Diffusion coefficient of an exclusion process whose hops depend on four neighbours

Each site of an infinite chain is empty (0) or holds a particle (1). Strings of adjacent sites change at these rates:
001000 ⇌ 000100: 1 both ways
001001 ⇌ 000101: 2 both ways
001010 ⇌ 000110: 2 both ways
001011 ⇌ 000111: 2 both ways
011000 ⇌ 010100: 2 both ways
011001 ⇌ 010101: 5 both ways
011010 ⇌ 010110: 5 both ways
011011 ⇌ 010111: 1 both ways
101000 ⇌ 100100: 2 both ways
101001 ⇌ 100101: 5 both ways
101010 ⇌ 100110: 5 both ways
101011 ⇌ 100111: 1 both ways
111000 ⇌ 110100: 2 both ways
111001 ⇌ 110101: 1 both ways
111010 ⇌ 110110: 1 both ways
111011 ⇌ 110111: 1 both ways
In equilibrium the sites are independent, and 0, 1 have probabilities 1/4, 3/4. Particles are conserved, so there is no gap: if nothing else is conserved, hydrodynamics predicts that a wave of small wave number k relaxes at the rate Dk². Bound the Green–Kubo coefficient D.

Bounds are rounded outwards (lower ones down, upper ones up). Percentages come from the printed bounds, and the one after “at least” is rounded down.

The density is 3/4, and the particle number's variance per site is χ = 3/16. By the Varadhan–Spohn formula, Dχ is the infimum of ΣPc(d + δG)². The sum is over the forward moves, of probability P, rate c and particle displacement d, and δG is the change in any weighted count G of local patterns. G = 0 gives Dχ ≤ (3/4096) + (9/4096)(2) + (9/4096)(2) + (27/4096)(2) + (9/4096)(2) + (27/4096)(5) + (27/4096)(5) + (81/4096) + (9/4096)(2) + (27/4096)(5) + (27/4096)(5) + (81/4096) + (27/4096)(2) + (81/4096) + (81/4096) + (243/4096) = 645/2048, so D ≤ 215/128.

Upper bounds. Let N count a pattern, with * for any site. Scaling one count optimally removes b²/A, where b = ΣPc·d·δG and A = ΣPc·δG². For G = N(1*111) − N(111*1), the flux Pc, in units of 1/524288, splits by (d, δG) as (1, −1): 21465, (1, 0): 101859, (1, 1): 36207, (1, 2): 5589. The distinct gains from a pattern of up to 5 sites that contains no 0, alone or less its mirror image:
G | b | A | D ≤
N(1*11) | 81/4096 | 459/4096 | 1.662
N(1**11) | 189/32768 | 2241/8192 | 1.680
N(1*111) | 405/16384 | 0.1162 | 1.652
N(1*11) − N(11*1) | 81/2048 | 783/4096 | 1.637
N(1**11) − N(11**1) | 189/16384 | 0.1235 | 1.674
N(1*111) − N(111*1) | 405/8192 | 0.1526 | 1.595
Together, N(1*111) − N(111*1) and N(1**11) − N(11**1) have A = [[20007/131072,7209/131072], [7209/131072,32373/262144]] and b = (405/8192, 189/16384). The weights −A⁻¹b = (−0.346, 0.0606) remove b·A⁻¹b, and give D ≤ 1.593.

Lower bounds. Take other reversible rates a, of either sign, on the same moves, such that forward minus backward rates in a window equal h(window less its last site) − h(window less its first). Then ΣPa·δG = 0 for every G, and Cauchy–Schwarz gives Dχ ≥ (ΣPad)²/Σ(Pa²/c).
With each rule padded to 6 sites, take a = 11 for 001000→000100, 9 for 001001→000101, 9 for 001010→000110, 7 for 001011→000111, 9 for 011000→010100, 7 for 011001→010101, 7 for 011010→010110, 5 for 011011→010111, 9 for 101000→100100, 7 for 101001→100101, 7 for 101010→100110, 5 for 101011→100111, 7 for 111000→110100, 5 for 111001→110101, 5 for 111010→110110, 3 for 111011→110111. Then h = 11[**1**] − 2[**1*1] − 2[**11*] + 2[*1**1] − 2[*11**] + 2[1**1*] − 2[1*1**], where brackets test a pattern. So Dχ ≥ (15/16)²/(72447/20480), and D ≥ 1.325.

Optimizing over all patterns, or all such rates, within a window:
sites | independent choices of a | D ≥ | D ≤ | seconds
2 | – | – | 1.680 | <0.01
3 | – | – | 1.680 | <0.01
4 | – | – | 1.637 | <0.01
5 | – | – | 1.591 | 0.01
6 | 4 | 1.325 | 1.487 | 0.05
7 | – | – | 1.478 | 0.3
8 | 10 | 1.372 | 1.473 | 0.9
10 | 32 | 1.408 | – | 2

So 1.408 ≤ D ≤ 1.473, a width of 4.4% of the upper bound. The uncorrelated estimate G = 0 is too high by at least 14%. With the same rates at other densities (a on 8 sites, G on 7):
density | bound from G = 0 | D ≥ | D ≤
1/4 | 2.055 | 1.866 | 1.949
1/2 | 2.375 | 1.949 | 2.146
9/10 | 1.150 | 1.069 | 1.088
27/28 | 1.022 | 1.009 | 1.012